A lower bound from overlapping impurity models for an acyclic C₁₄H₁₆ dianion in the Hubbard model

The neutral parent is C₁₄H₁₆, with the SMILES C=CC=CC(=C)C(=C)C(=C)C=CC=C. Its 14 carbons, numbered in that order, have one π orbital each, and the 13 bonds are 1–2–3–4–5–6, 7–8, 9–10, 11–12–13–14, 5–7, 7–9 and 9–11. The Hamiltonian is H = −t Σ hᵢⱼ + U Σ nᵢ↑nᵢ↓, where hᵢⱼ = Σσ (c†ᵢσ cⱼσ + h.c.) hops along a bond. Here t = 1 and U = 2, so energies are in units of t.

We bound E₀, the lowest energy of this finite lattice model with 16 π electrons, by writing H as small impurity models plus free electrons.

Bounds are rounded outwards (lower ones down, upper ones up). Gaps and their percentages come from the printed numbers.

The Hückel levels are ±2.212, ±1.802, ±1.546, ±1.247, ±0.751, ±0.445 and ±0.389, so 16 free electrons close a shell below a gap of 0.056. The best determinant found, with Sᶻ = 1, gives −7.098 and a matrix-product state of bond dimension 320 gives E₀ ≤ −7.923. The difference, 0.825, serves as the correlation energy.

Let P be the spin-summed density matrix of free electrons at a temperature τ. For τ = 0.5, the best of seven tried for single atoms, the chemical potential is 0.35 and the occupations, each rounded from its full value, are 1.99, 1.97, 1.96, 1.92, 1.80, 1.66, 1.63, 0.96, 0.90, 0.62, 0.28, 0.17, 0.10 and 0.05. In P, atom i is tied to just one other orbital, its bath fᵢ ∝ Σ Pᵢⱼcⱼ over j ≠ i. Since 2n↑n↓ = (n − 1)² + (n − 1), we take from H, for each atom, the two-orbital piece (nᵢ − 1)² − vΣσ(c†ᵢσfᵢσ + h.c.) + a(nᵢ − 1) + b(Σσ f†ᵢσfᵢσ − 1), with fᵢ normalized. What remains has no interaction, and the lowest energies of all the parts add up to a lower bound, although the fᵢ overlap. A piece's lowest energy is taken over all electron numbers. Below, fᵢ is row i of 100P, rounded and without its smallest entries, for the first of the equivalent atoms; v, a and b are tuned; and the slack is the piece's mean in the symmetry-averaged trial state less its bound.

atoms | fᵢ ∝ | v | a | b | energy ≥ | slack
1, 14 | 63c₂ − 10c₄ − 9c₃ + 3c₅ | 0.36 | −0.74 | −0.23 | −0.4205 | 0.074
2, 13 | 63c₁ + 53c₃ − 7c₄ − 7c₅ + 3c₆ | 0.56 | −0.61 | −0.36 | −0.7374 | 0.060
3, 12 | 56c₄ + 53c₂ − 9c₁ − 9c₆ − 6c₇ − 5c₅ | 0.47 | −0.7 | −0.34 | −0.5886 | 0.080
4, 11 | 56c₃ + 48c₅ − 10c₁ − 8c₆ − 7c₂ − 7c₈ − 5c₉ − 3c₇ | 0.41 | −0.7 | −0.27 | −0.4917 | 0.094
5, 9 | 57c₆ + 48c₄ + 42c₇ − 7c₂ − 6c₈ − 6c₁₀ − 5c₃ − 5c₁₁ + 3c₁ | 0.67 | −0.67 | −0.37 | −0.9455 | 0.065
6, 10 | 57c₅ − 9c₃ − 9c₈ − 8c₄ − 6c₇ − 6c₉ + 3c₂ | 0.25 | −0.77 | −0.13 | −0.2655 | 0.087
7 | 58c₈ + 42c₅ + 42c₉ − 6c₃ − 6c₆ − 6c₁₀ − 6c₁₂ − 3c₄ − 3c₁₁ | 0.59 | −0.61 | −0.35 | −0.7932 | 0.092
8 | 58c₇ − 9c₆ − 9c₁₀ − 7c₄ − 7c₁₁ − 6c₅ − 6c₉ | 0.37 | −0.75 | −0.23 | −0.4381 | 0.065

The 14 pieces add up to at least −8.1297. H's one-body matrix less theirs has eigenvalues e = −0.040, 0.314, 0.583, 0.731, 0.917, 0.920, 0.924, 0.929, 0.931, 0.974, 1.240, 1.497, 1.762 and 2.037, and the remainder is Σ e(n − 1) over those orbitals, plus (U/2)(16 − 14) = 2. With 16 electrons Σ e(n − 1) is at least −3.164, so E₀ ≥ 2 − 3.164 − 8.1297 = −9.2937. The 14 pieces' slacks add up to 1.077, which is 79% of the 1.3707 between this and the upper bound.

With P unrounded, τ sets how far the baths reach. A piece can also be a bond with its baths (orthogonalized to it and each other), any one-body terms and tuned shares of U. Each bound is found and verified in about 0.2 s for atoms and 0.6 s for bonds, and gaps are shares of the correlation energy.

τ | neighbours' share of Σ Pᵢⱼ², i ≠ j | E₀ ≥ from 14 atoms | gap | E₀ ≥ from 13 bonds | gap
0.1 | 88% | −9.480 | 189% | −8.502 | 70%
0.2 | 90% | −9.315 | 169% | −8.458 | 65%
0.3 | 93% | −9.270 | 163% | −8.419 | 60%
0.5 | 96% | −9.258 | 162% | −8.378 | 55%
0.7 | 98% | −9.306 | 168% | −8.379 | 55%
1 | 99% | −9.386 | 177% | −8.419 | 60%
2 | 99.8% | −9.482 | 189% | −8.502 | 70%

At τ = 0.5, the 15 connected triples with their baths (up to six orbitals, 25 s) give E₀ ≥ −8.145, a gap of 27%. Without baths, the bounds and gaps are −12.008 (495%) for atoms, −10.350 (294%) for bonds, −9.198 (155%) for triples and −8.520 (72%) for connected sets of four. At best, −8.145 ≤ E₀ ≤ −7.923. At other U, the best of those temperatures give:

U | best determinant | E₀ ≤ | τ | E₀ ≥ from atoms | gap | τ | E₀ ≥ from bonds | gap
0.5 | −13.716 | −13.783 | 0.2 | −14.165 | 570% | 0.1 | −13.868 | 127%
1 | −11.477 | −11.706 | 0.2 | −12.393 | 300% | 0.2 | −11.923 | 95%
4 | 0.313 | −1.507 | 1 | −3.770 | 124% | 1 | −2.342 | 46%
8 | 10.811 | 8.791 | 2 | 5.484 | 164% | 1 | 7.540 | 62%